The mixture A₅B₂C₂ in a one-dimensional trap, with Gaussian forces

Five bosons A of mass 1, two bosons B of mass 1 and two bosons C of mass 6 move in ℝ, each with p²/2m + ½mx² (ħ = ω = 1). A pair at distance r has V = 0.5 exp(−r²) for AA, V = exp(−r²) for AB, V = exp(−r²) for AC, V = 0.5 exp(−r²) for BB, V = −0.5 exp(−r²) for BC and V = 0.5 exp(−r²) for CC. E is the ground-state energy.

Bounds, including those on the pairs' levels, are rounded outwards (lower ones down, upper ones up). The gap and percentages come from the printed numbers.

The total mass is 5 + 2 + 12 = 19. Post's identity makes H − 1/2 a sum of pair terms ½wp² + ½kr² + V, with k = mm′/19 and w = (m + m′)²/(19mm′). Bazley's projection certifies their levels.
pair | number | k | w | √(wk) | first order | level ≥
AA | 10 | 1/19 | 4/19 | 0.10526 | 0.0526 + 0.2887 | 0.2135
AB | 10 | 1/19 | 4/19 | 0.10526 | 0.0526 + 0.5774 | 0.2514
AC | 10 | 6/19 | 49/114 | 0.3684 | 0.1842 + 0.6794 | 0.7143
BB | 1 | 1/19 | 4/19 | 0.10526 | 0.0526 + 0.2887 | 0.2135
BC | 4 | 6/19 | 49/114 | 0.3684 | 0.1842 − 0.3397 | −0.1766
CC | 1 | 36/19 | 4/19 | 0.6316 | 0.3158 + 0.4330 | 0.7434
So E ≥ 0.5 + 10 × 0.2135 + 10 × 0.2514 + 10 × 0.7143 + 0.2135 − 4 × 0.1766 + 0.7434 = 12.5425.

The internal kinetic energy of A₅, B₂ and C₂ can be reshared, since any normalized mix of pᵢ − P/N, pⱼ − P′/N′ and two species' relative momentum is conjugate to r, with P and P′ their total momenta. A share s from N bosons of total mass M gives like pairs w = 4s/M, and n unlike pairs √w = Σ√(s(N − 1)²/Mn) + √((M + M′)²/19MM′n). A gives 0.34 (was 5/19) to AA, 0.28 (was 2/19) to AB and 0.38 (was 12/19) to AC; B gives 0.38 (was 5/19) to AB, 0.1 (was 2/19) to BB and 0.52 (was 12/19) to BC; C gives 0.27 (was 5/19) to AC, 0.27 (was 2/19) to BC and 0.46 (was 12/19) to CC (1.0 s to optimize).
pair | w, rounded down | √(wk) | first order | level ≥
AA | 0.34 × 4/5 ≥ 0.27200 | 0.1196 | 0.0598 + 0.2764 | 0.2242
AB | [√(0.28 × 8/25) + √(0.38 × 1/20) + √(49/1900)]² ≥ 0.35732 | 0.1371 | 0.0686 + 0.5266 | 0.2854
AC | [√(0.38 × 8/25) + √(0.27 × 1/120) + √(289/11400)]² ≥ 0.30843 | 0.31209 | 0.1560 + 0.7092 | 0.6895
BB | 0.1 × 2 ≥ 0.20000 | 0.1026 | 0.0513 + 0.2911 | 0.2114
BC | [√(0.52 × 1/8) + √(0.27 × 1/48) + √(49/456)]² ≥ 0.43264 | 0.3696 | 0.1848 − 0.3394 | −0.1757
CC | 0.46 × 1/3 ≥ 0.15333 | 0.5390 | 0.2695 + 0.4412 | 0.7054
Now E ≥ 0.5 + 10 × 0.2242 + 10 × 0.2854 + 10 × 0.6895 + 0.2114 − 4 × 0.1757 + 0.7054 = 12.7050.

From above take exp(−½Σar²), with a = 0.023 for AA, −0.043 for AB, 0.15 for AC, −0.0022 for BB, 0.5 for BC and 1.7 for CC. A pair has ⟨r²⟩ = (1/2)R and ⟨exp(−r²)⟩ = (1 + R)^(−1/2), where R is its resistance in a network of conductances a. Modes within A have stiffness 5 × 0.023 − 2 × 0.043 + 2 × 0.15 = 0.329, within B have stiffness −5 × 0.043 − 2 × 0.0022 + 2 × 0.5 = 0.7806 and within C have stiffness 5 × 0.15 + 2 × 0.5 + 2 × 1.7 = 5.15. Energies are rounded up.
pair | R | (1/4)a(1/m + 1/m′) | (1/4)kR | ⟨V⟩ | all such pairs
AA | 2/0.329 ≈ 6.079 | 0.0115 | 0.0800 | 0.1880 | 2.7950
AB | (4/5)/0.329 + (1/2)/0.7806 + 1/0.42714 ≈ 5.413 | −0.0215 | 0.0713 | 0.3949 | 4.4470
AC | (4/5)/0.329 + (1/2)/5.15 + 1/0.9522 ≈ 3.579 | 0.0438 | 0.2826 | 0.4674 | 7.9380
BB | 2/0.7806 ≈ 2.562 | −0.0011 | 0.0338 | 0.2650 | 0.2977
BC | (1/2)/0.7806 + (1/2)/5.15 + 1/1.397 ≈ 1.453 | 0.1459 | 0.1148 | −0.3192 | −0.2340
CC | 2/5.15 ≈ 0.3883 | 0.1417 | 0.1840 | 0.4244 | 0.7501
With the centre of mass, E ≤ 16.4938.

So 12.7050 ≤ E ≤ 16.4938. The gap 3.7888 is 30% of the trial state's Σ|⟨V⟩| = 12.5, and resharing closed 4% of Post's. Gaussians of the unrounded widths overshoot the reshared levels by totals of 0.5499 for AA, 1.9730 for AB, 0.8204 for AC, 0.1069 for BB, 0.1829 for BC and 0.0017 for CC, leaving 0.1540 for the trial state's extra kinetic energy and rounding. Repulsion wins, as E is above the free 4.5.

Changing only AB gives:
V for AB | A's share to AB | Post | reshared | upper
−exp(−r²) | 0.529 | 2.931 | 3.730 | 6.837
0.5 exp(−r²) | 0.18 | 12.163 | 12.246 | 14.415
2 exp(−r²) | 0.35 | 12.856 | 13.091 | 20.031